Is there a complete gap above band 2 of a rectangular lattice with plane group p2mg?

An atom in the infinite continuum has H = −∇² + V with

V = −2.5 cos y − 2.5 sin x sin y.

The coordinates are the phases bᵢ·r of the cell's reciprocal basis, so ∇² = ∂x² + 2∂y², with energies in units of ħ²b₁²/2m. Reciprocal vectors G = (h, j) have integer entries, and |G|² = h² + 2j². Bound Δ = min E₃(k) − max E₂(k), over the whole Brillouin zone of the primitive cell.

Bounds are rounded outwards (lower ones down, upper ones up), and squared distances are rounded up. Percentages and bounds on Δ come from the printed numbers, unless marked “before rounding” or “by slope”.

Term by term V ≥ −(2.5×1 + 2.5×1) = −5, and subdividing the cell proves V ≥ v = −3.54. Treated as separate oscillators (uncertified), the wells give Δ ≈ 1.9.

well at (in units of π) | per primitive cell | V | curvatures κ | quanta √(2κ) | lowest level
(1/2, 1/4) | 2 | −3.54 | 1.77, 7.07 | 1.88, 3.76 | −0.72

Symmetry and time reversal leave 1/4 of the zone, a quadrilateral with corners Γ = (0, 0), X = (1/2, 0), Y = (0, 1/2) and S = (1/2, 1/2), where |k|² ≤ 3/4. Plane waves up to a cutoff give upper bounds. On the rest H(k) ≥ d(G) = (|G| − |k|max)² − 3.54. If every d exceeds 0.8, subtracting Σ V|G⟩⟨G|V/(d − 0.8) over them (Schur) gives a lower matrix, whose levels below 0.8 are lower bounds at every k. Where a coarse search puts the edges, the two matrices give:

G² up to | waves | least d | E₂ at Γ | E₃ at Γ
4 | 11 | (√6 − 0.866)² − 3.54 ≈ −1.0 | ≤ −0.511, no lower bound | ≤ −0.031, no lower bound
11 | 27 | (√12 − 0.866)² − 3.54 ≈ 3.2 | [−0.758, −0.680] | [−0.265, −0.160]
22 | 51 | (√24 − 0.866)² − 3.54 ≈ 12.7 | [−0.694375, −0.694320] | [−0.179339, −0.179272]

With 51 waves, the symmetry points and corners show that Δ ≤ −0.179 + 0.695 = 0.516:

k | levels for V = 0 | lower bands, roughly | E₂ | E₃
Γ | 0, 1 (×2) | −1.39 | [−0.695, −0.694] | [−0.180, −0.179]
X | 1/4 (×2), 9/4 (×6) | −1.16 | [−1.165, −1.164] | [0.683, 0.684]
Y | 1/2 (×2), 3/2 (×4) | −1.35 | [−0.698, −0.697] | [−0.141, −0.139]
S | 3/4 (×4) | −1.14 | [−1.137, −1.136] | [0.632, 0.633]

In between, use that H(k) − |k|² is affine in k. Cut the domain into six cells and freeze the two lowest states of each centre. Their top Ritz value is at least E₂ and convex in k, so the corners prove E₂ ≤ −0.543:

corners | top Ritz value there
Γ, (0, 1/4), (1/4, 1/4) | −0.599, −0.643, −0.810
Γ, X, (1/4, 1/4) | −0.543, −1.108, −0.841
(0, 1/4), Y, (1/4, 1/4) | −0.646, −0.598, −0.801
(1/4, 1/4), Y, (1/4, 1/2) | −0.816, −0.587, −0.861
(1/4, 1/4), (1/4, 1/2), S | −0.832, −0.867, −1.097
(1/4, 1/4), X, S | −0.883, −1.026, −0.983

For E₃, cut the domain afresh, and in each cell add to the lower matrix a large multiple of the projector on the centre's two lowest states. That has rank two, so the least eigenvalue μ is still at most E₃. For any point c, μ − |k − c|² is concave in k, so its least value at the corners bounds the whole cell. With rounded entries this gives E₃ ≥ −0.278:

corners | μ there | c | squared distance to c | least difference
Γ, (0, 1/4), (1/4, 1/4) | −0.215, −0.197, 0.064 | (0, 0.11) | 0.025, 0.040, 0.102 | −0.240
Γ, (1/4, 0), (1/4, 1/4) | −0.273, 0.120, 0.123 | Γ | 0, 0.063, 0.188 | −0.273
(0, 1/4), Y, (1/4, 1/4) | −0.194, −0.176, 0.056 | (0, 0.36) | 0.025, 0.040, 0.087 | −0.219
(1/4, 0), X, (1/4, 1/4) | 0.127, 0.666, 0.124 | (0.25, 0.13) | 0.034, 0.097, 0.029 | 0.093
(1/4, 1/4), Y, S | 0.128, −0.278, 0.579 | Y | 0.188, 0, 0.250 | −0.278
(1/4, 1/4), X, S | 0.123, 0.645, 0.568 | (1/4, 1/4) | 0, 0.188, 0.188 | 0.123

Conversely, E₂ ≥ −0.694375 at Γ and E₃ ≤ −0.179272 there too, so Δ ≤ 0.515103. The slack is the distance to that, as a share of its size. Now bisect the worst cell repeatedly, each half keeping its parent's bound if that is better. Here the corner values and distances aren't rounded. For comparison, the last column uses only that √(E + 3.54) has slope at most 1 in k, with at least as many cells.

cells | max E₂ ≤ | min E₃ ≥ | Δ ≥ | slack | time | Δ ≥, by slope
2 + 2 | −0.372 | −0.379 | −0.007 | 101% | 8 ms | −2.736
6 + 6 | −0.543 | −0.278 | 0.265 | 49% | 34 ms | −1.146
24 + 24 | −0.670 | −0.188 | 0.482 | 6.4% | 0.2 s | −0.287
100 + 100 | −0.6930 | −0.1794 | 0.5136 | 0.29% | 0.6 s | 0.226
400 + 100 | −0.69431 | −0.17934 | 0.51497 | 0.026% | 1.4 s | 0.414

So 0.51497 ≤ Δ ≤ 0.515103, and the gap is complete. Before rounding, the cutoff's uncertainty in the two levels behind the upper bound makes up nearly all of this interval. Discarding the cells whose bounds rule them out puts the maximum within 0.29 of Γ and the minimum within 0.045 of Γ, up to symmetry. The oscillator estimate is about 3.7 times the gap.

The same proof at other depths gives:

V scaled by | max E₂ | min E₃ | Δ
0.25 | [0.837, 0.839] | [0.896, 0.897] | [0.057, 0.060]
0.5 | [0.400, 0.402] | [0.624, 0.627] | [0.222, 0.227]
0.75 | [−0.123, −0.120] | [0.253, 0.254] | [0.373, 0.377]
1 | [−0.694375, −0.69431] | [−0.17934, −0.179272] | [0.51497, 0.515103]